Replacing the long-range repulsion in a C₁₂H₁₀ hydrocarbon with one square and one octagon by a short-range lower bound

The molecule is C₁₂H₁₀, with the SMILES C=C1C=CC=C2C(=CC2=C)C=C1. Its 12 carbons, numbered in that order, have one π orbital each, and the 13 bonds are 1–2–…–10, 11–12, 2–12, 6–9 and 7–11. The Hamiltonian is H = −t Σ hᵢⱼ + U Σ nᵢ↑nᵢ↓ + Σ Vᵢⱼ(nᵢ − 1)(nⱼ − 1), where hᵢⱼ = Σσ (c†ᵢσ cⱼσ + h.c.) hops along a bond. Here t = 2.4 eV and U = 11.26 eV. The geometry is idealized as flat, with bonds of 1.4 Å, regular rings and radial bonds from the rings. The last sum has each pair of atoms once. At r Å apart, Vᵢⱼ is Ohno's form U/√(1 + (Ur/14.4)²) rounded to 0.01 eV, which at the shortest distances gives 7.59 eV at 1.40 Å, 6.11 eV at 1.98 Å and 5.42 eV at 2.33 Å.

E₀ is the lowest energy of this finite Pariser–Parr–Pople model with 12 π electrons. How much of the repulsion can a short-range model keep, while staying below it as an operator?

Bounds are rounded outwards (lower ones down, upper ones up), and the uniform repulsion W is rounded down. Errors come from the printed numbers.

Up to one-body terms the repulsion is ½Σᵢⱼ Vᵢⱼnᵢnⱼ, with Vᵢᵢ = U. Some of its rows are:
atom 1: 11.26, 7.59, 5.42, 3.67, 2.95, 2.76, 2.95, 2.31, 2.21, 1.86, 3.67, 5.42
atom 2: 7.59, 11.26, 7.59, 4.99, 3.98, 3.72, 3.98, 2.91, 2.80, 2.26, 4.99, 7.59
atom 3: 5.42, 7.59, 11.26, 7.59, 4.99, 3.98, 3.72, 2.80, 2.91, 2.40, 3.98, 4.99
atom 4: 3.67, 4.99, 7.59, 11.26, 7.59, 4.99, 3.98, 3.09, 3.49, 2.91, 3.72, 3.98
atom 5: 2.95, 3.98, 4.99, 7.59, 11.26, 7.59, 4.99, 3.98, 4.99, 3.98, 3.98, 3.72
atom 6: 2.76, 3.72, 3.98, 4.99, 7.59, 11.26, 7.59, 6.11, 7.59, 4.99, 4.99, 3.98

Put xᵢ = nᵢ − 1, so that Σxᵢ = 0; all eigenvalues below are on such neutral vectors. If V − W is positive semidefinite on them, dropping ½x·(V − W)x can only lower the energy. This is Onsager's argument, and it leaves the repulsion W and a one-body potential. The simpler model's ground state, tried in the full H, also gives an upper bound. A uniform on-site W can be as large as V's least eigenvalue, 1.621 eV, whose charge pattern is (0.05, −0.22, 0.19, −0.22, 0.31, −0.50, 0.45, −0.25, 0.35, −0.11, −0.27, 0.21). With W = 1.62 eV, the dropped term's mean in H's numerical ground state is spread over V's eigenvectors as follows.

eigenvalue v | ⟨x²⟩ along it | ½(v − 1.62)⟨x²⟩
1.621 | 0.6939 | 0.0003
2.005 | 0.5980 | 0.115
2.327 | 0.6472 | 0.229
2.788 | 0.5139 | 0.300
3.837 | 0.4804 | 0.533
4.257 | 0.4818 | 0.635
5.933 | 0.2384 | 0.514
6.462 | 0.2470 | 0.598
10.044 | 0.1650 | 0.695
13.146 | 0.1057 | 0.609
20.760 | 0.0738 | 0.706

A small semidefinite program then chooses, for each of three ranges, a W that is positive semidefinite on neutral vectors and makes that mean nearly least, and V − W ⪰ 0 is checked exactly after rounding. The longest-ranged W is not shown. The table has each entry where some W isn't 0.

atom or pair | V | W on-site | W up to one bond
1 | 11.26 | 5.91 | 5.23
2 | 11.26 | 0.14 | 2.14
3 | 11.26 | 2.73 | 4.59
4 | 11.26 | 1.64 | 5.83
5 | 11.26 | 1.79 | 4.27
6 | 11.26 | 1.46 | 3.79
7 | 11.26 | 0.14 | 3.07
8 | 11.26 | 4.05 | 3.76
9 | 11.26 | 0.14 | 4.68
10 | 11.26 | 5.55 | 6.37
11 | 11.26 | 2.59 | 5.36
12 | 11.26 | 2.39 | 4.66
1–2 | 7.59 | 0 | 0.23
2–3 | 7.59 | 0 | 0.77
2–12 | 7.59 | 0 | 0.71
3–4 | 7.59 | 0 | 2.15
4–5 | 7.59 | 0 | 1.91
5–6 | 7.59 | 0 | 1.14
6–7 | 7.59 | 0 | 0.98
6–9 | 7.59 | 0 | 1.18
7–8 | 7.59 | 0 | 0.61
7–11 | 7.59 | 0 | 1.35
8–9 | 7.59 | 0 | 1.27
9–10 | 7.59 | 0 | 2.56
11–12 | 7.59 | 0 | 2.08

Each interacting model's energy is certified by Barta's inequality in Lieb's cone of spin-reflection-positive states, in about 10 s. The best determinant found, which breaks spin symmetry with |n↑ − n↓| up to 0.59, gives −23.972 eV, which is 1.862 eV above the last row's upper bound. Errors are measured from that bound, as shares of this correlation energy.

W | largest eigenvalue of V − W | dropped term's mean in H's state | Σ⟨nᵢ↑nᵢ↓⟩ in the simpler model | E₀ ≥ | E₀ ≤ | lower bound's error
none (Hartree) | 20.76 | 8.373 | 3.00 | −36.427 | −23.036 | 569%
uniform on-site | 19.14 | 4.934 | 2.66 | −31.843 | −24.319 | 323%
on-site | 18.50 | 3.688 | 2.45 | −30.282 | −24.764 | 239%
up to one bond | 14.64 | 1.811 | 2.33 | −27.886 | −25.514 | 110%
up to two bonds | 8.10 | 0.691 | 2.19 | −26.567 | −25.787 | 39%
all of V | 0.00 | 0.000 | 2.12 | −25.835 | −25.834 | –

Cutting V off in the fluctuations x, while keeping the one-body potential, isn't safe. Taking U alone or U and the bonds' Vᵢⱼ as W leaves least eigenvalues of −9.64 and −10.44 eV in V − W, and gives energies of about −15.105 and −40.272 eV, the first of which is above E₀.